Classical Heisenberg spins on the simple cubic lattice, with J₁ and J₄

The infinite simple cubic lattice consists of the integer points (x, y, z), with metric R² = x² + y² + z². Each site has a classical unit vector S in three dimensions, and H = Σ J Sᵢ·Sⱼ, counting each pair once, with couplings labelled by symmetry class.

class | R² | example | pairs per site
1 | 1 | (0,0,0) to (1,0,0) | 3
4 | 4 | (0,0,0) to (2,0,0) | 3

Bound the ground-state energy per site, E₀, for (J₁, J₄) = (−6, 1), (−3, 1), (5, 1) and (2, 1).

Upper bounds given as decimals are rounded up. Gaps come from the printed bounds.

The Luttinger–Tisza method relaxes |S| = 1 on every site to ⟨|S|²⟩ = 1 on average. The energy is then a quadratic form in Fourier modes, so E₀ ≥ min λ(k), where λ is Λ = ½ Σ J e^(ik·r), summed over the separations r. Here k·r = ux + vy + wz.
Λ = J₁(cos u + cos v + cos w) + J₄(cos 2u + cos 2v + cos 2w)

Symmetric points of the zone give:
k₁ = (0°, 0°, 0°): 3J₁ + 3J₄
k₂ = (180°, 0°, 0°): J₁ + 3J₄
k₃ = (180°, 180°, 0°): 3J₄ − J₁
k₄ = (180°, 180°, 180°): 3J₄ − 3J₁

For (−6, 1), in terms of each class's mean C = ⟨Sᵢ·Sⱼ⟩, the energy per site is E = −18C₁ + 3C₄ ≥ −21. A squared sum of the spins a, b, c, … of a cluster is never negative, and averaging it over the cluster's symmetry images constrains these means. Brackets give the classes of its pairs.
On the straight row a (0,0,0), b (1,0,0), c (2,0,0) [ab, bc in class 1; ac in 4], ⟨|2b − a − c|²⟩ = 6 − 8C₁ + 2C₄, so L₁ = 3 − 4C₁ + C₄ ≥ 0. So E + 15 = 3L₁ + 6(1 − C₁) ≥ 0.
In floating point, λ = −15, −3, 9, 21 at the symmetric points. The least found is −15, at k₁.
Collinear spins at azimuth k·r on the site at r, with k = (0°, 0°, 0°), all at polar angle 90° (as whenever none is given), have C = (1, 1) and E = −15. So E₀ = −15. Relative to the size of the upper bound, the gaps were 40% (bonds) and 0 (squares).

For (−3, 1), E = −9C₁ + 3C₄ ≥ −12.
On the sites of L₁, L₂ = ⟨|2a − 3b + 2c|²⟩ = 17 − 24C₁ + 8C₄ ≥ 0. So E + 51/8 = (3/8)L₂ ≥ 0.
Here λ = −6, 0, 6, 12 at the symmetric points. A numerical search suggests the line k = (q, q, q). Along it, with t = cos q, λ = 6t² − 9t − 3, which is least at t = 3/4, where it is −51/8. The least found is −51/8, at k = (41.4°, 41.4°, 41.4°).
Coplanar spins with k = (41.4°, 41.4°, 41.4°) have C = (0.75011107, 0.12533323) and E ≤ −6.3749. So −51/8 ≤ E₀ ≤ −6.3749. The gaps were 88% (bonds) and 0.0016% (squares, at the level of rounding). The lower bound used only ⟨|S|²⟩ = 1, so it holds for every mode. The uniform mode has eigenvalue −6, so at magnetization M, E ≥ −51/8 + (3/8)M², and a field h ≥ 3/4, which adds −hM, saturates the spins.

For (5, 1), E = 15C₁ + 3C₄ ≥ −18.
On the sites of L₁, ⟨|a + 2b + c|²⟩ = 6 + 8C₁ + 2C₄, so L₃ = 3 + 4C₁ + C₄ ≥ 0. So E + 12 = 3L₃ + 3(1 + C₁) ≥ 0.
Here λ = 18, 8, −2, −12 at the symmetric points. The least found is −12, at k₄.
Collinear spins with k = (180°, 180°, 180°) have C = (−1, 1) and E = −12. So E₀ = −12. The gaps were 50% (bonds) and 0 (squares).

For (2, 1), E = 6C₁ + 3C₄ ≥ −9.
On the sites of L₁, L₄ = ⟨|a + b + c|²⟩ = 3 + 4C₁ + 2C₄ ≥ 0. So E + 9/2 = (3/2)L₄ ≥ 0.
Here λ = 9, 5, 1, −3 at the symmetric points. A numerical search suggests the line k = (q, q, q). Along it, with t = cos q, λ = 6t² + 6t − 3, which is least at t = −1/2, where it is −9/2. The least found is −9/2, at k = (120°, 120°, 120°).
Coplanar spins with k = (120°, 120°, 120°) have C = (−1/2, −1/2) and E = −9/2. So E₀ = −9/2. The gaps were 100% (bonds) and 0 (squares).